Heat-bath dynamics of the paths of a 3-state Markov chain

A doubly infinite sequence of the letters a, b, c is a stationary Markov chain, whose transition matrix is [[3,0,3], [3,2,1], [2,1,3]]/6. At rate 1 each site is redrawn given all the others. Bound the generator's gap Δ in equilibrium.

All bounds are rounded outwards (lower ones down, upper ones up). The percentage width comes from the printed bounds, as does the percentage after “at least”, which is rounded down.

Minus the generator is H = Σhᵢ, with projectors hᵢ = 1 − (conditional average over site i). In each context, with a dot for that site, the odds of a:b:c are
3:0:2 in a·a
1:0:1 in a·c
9:6:2 in b·a
0:4:1 in b·b
9:2:3 in b·c
2:1:2 in c·a
0:2:3 in c·b
6:1:9 in c·c
Elsewhere its value is forced.
The moves connect all fillings of 2 or more sites, so only constants are invariant.

Path coupling gives Δ ≥ κ if a one-site difference between two copies always heals faster, by κ, than it spreads. The same update rule extends to forbidden configurations, so the copies may pass through those. The difference heals at rate 1, and spreads at the total variation by which it shifts a neighbour's law. When the site beyond is a, b, c, that is:
difference | left | right | worst total
a/b | 3/5, 9/17, 2/5 | 6/17, 4/5, 2/7 | 7/5
a/c | 1/10, 25/119, 13/80 | 1/5, 2/5, 1/8 | 363/595
b/c | 1/2, 23/35, 3/8 | 24/85, 2/5, 39/112 | 37/35
So κ = 1 − 7/5 = −2/5, which fails.

H² is H plus anticommutators, and only nearby ones can be negative. They obey {hᵢ,hⱼ} ≥ −c(hᵢ + hⱼ), with c the largest canonical correlation below 1 between the two sites, given the rest. The leading cases, one for each nonzero value:
context | joint weights | c²
a··a | [[3,0,2], [0,0,0], [2,1,2]] | 3/25
a··b | [[0,0,3], [0,0,0], [0,2,3]] | 6²/(3·5·2·6) = 1/5
a··c | [[9,0,9], [0,0,0], [6,1,9]] | 7/160
b··a | [[27,0,18], [18,12,4], [6,3,6]] | 252875x² − 59065x + 864 = 0, x = 0.218
b··b | [[0,0,9], [0,8,2], [0,2,3]] | 13/25
b··c | [[27,0,27], [18,4,6], [6,1,9]] | 133280x² − 18003x + 216 = 0, x = 0.122
c··a | [[18,0,12], [9,6,2], [18,9,18]] | 21250x² − 3175x + 72 = 0, x = 0.122
c··b | [[0,0,6], [0,4,1], [0,6,9]] | 57/200
c··c | [[18,0,18], [9,2,3], [18,3,27]] | 44800x² − 4055x + 72 = 0, x = 0.0663
So c ≤ 0.722: H² ≥ (1 − 2c)H has coefficient −0.444 and fails.

The transfer matrix on a, b, c is [[3,0,3], [3,2,1], [2,1,3]]/6. From (x − 1)(18x² − 6x + 1) = 0 its top eigenvalue is 1, with left vector (11, 3, 12) and right (1, 1, 1). So P(aa) = 11/52, P(ac) = 11/52, P(ba) = 3/52, P(bb) = 1/26, P(bc) = 1/52, P(ca) = 2/13, P(cb) = 1/13, P(cc) = 3/13.

Upper bounds. A test function Σₓe^(ikx)uₓ gives Δ ≤ f/S, its Dirichlet form over its variance, per site. Below, [w] is 1 where the string w occurs and 0 elsewhere. For u = [b] at k = 0, f sums probability × rate × |change|² over one direction of each move that contributes: b(b→a)a 1/52 × 9/17 × 1; b(b→a)c 1/156 × 9/14 × 1; b(c→b)a 1/156 × 6/17 × 1; b(c→b)b 1/312 × 4/5 × 1; b(c→b)c 1/104 × 1/7 × 1; c(b→a)a 1/26 × 2/5 × 1; c(b→a)c 1/78 × 3/8 × 1; c(c→b)a 1/13 × 1/5 × 1; c(c→b)b 1/26 × 2/5 × 1; c(c→b)c 3/26 × 1/16 × 1. S is the Fourier sum of the covariances at all distances. The best few distinct bounds from each length of string, with k the best multiple of π/2 or π/3 for each u:
u | mean | covariance at distance 0, 1, … | k | S | f | Δ ≤
[a] | 11/26 | 165/676, 11/338, −11/4056 | 0 | 2607/8788 | 0.2133 | 0.720
[b] | 3/26 | 69/676, 17/676, 11/4056 | 0 | 1371/8788 | 0.0787 | 0.505
[a] − [b] | 4/13 | 75/169, 33/338, 4/507 | 0 | 1419/2197 | 0.361 | 0.559
[b] − [c] | −9/26 | 309/676, 9/169, −31/4056 | 0 | 4695/8788 | 0.39002 | 0.731
[bb] | 1/26 | 25/676, 23/2028, 17/6084 | 0 | 577/8788 | 809/18564 | 0.664
[cb] | 1/13 | 12/169, −1/169, −23/6084 | π/3 | 211/2977 | 379/6240 | 0.857
[bbb] | 1/78 | 77/6084, 25/6084, 23/18252 | 0 | 0.02406 | 0.01937 | 0.806
[cbb] | 1/39 | 38/1521, −1/1521, −1/1521 | 0 | 421/19773 | 0.02364 | 1.12
Optimizing u on 2, 3, 4, 5, 6 sites (5, 13, 34, 89, 233 parameters, 0.2 s) gives Δ ≤ 0.467, 0.4481, 0.4454, 0.44495, 0.44489 at k = 3π/16, π/6, π/6, π/6, π/6.

Lower bounds. Let εₘ be the least nonzero level of m consecutive terms with the worst fixed boundary. Terms more than 1 apart commute, so their products are ≥ 0, and ‖h‖ ≤ 1. Squaring the block and adding its translates, as Knabe did, then gives Δ ≥ (mεₘ − 1)/(m − 1). Gosset and Mozgunov's weights j(m + 1 − j) on the terms give (28/27)(ε₆ − 3/28) at m = 6. A semidefinite program also finds a γ for which H² − γH splits into positive m-term pieces and positive distant products, so Δ ≥ γ.
m | largest matrix | εₘ ≥ | that boundary | Knabe | Gosset–Mozgunov | unknowns in the program | γ | seconds
2 | 8 | 0.2788 | b…b | none | none | 16 | 0.117 | 0.03
3 | 21 | 0.2872 | b…b | none | none | 155 | 0.395 | 0.06
4 | 55 | 0.3237 | b…b | 0.0982 | 0.147 | 1180 | 0.4401 | 0.7
5 | 144 | 0.3524 | b…b | 0.1905 | 0.229 | 8394 | 0.44415 | 55
6 | 377 | 0.3614 | c…b | 0.233 | 0.263 | – | not run | 0.3

So 0.44415 ≤ Δ ≤ 0.44489, a width of 0.17% of the upper bound. The level ε₆ ≤ 0.3615, with <1, 1, 5, 20, 47, 27% of its energy on successive terms, lies at least 18% below Δ: the ends put it inside the bulk gap.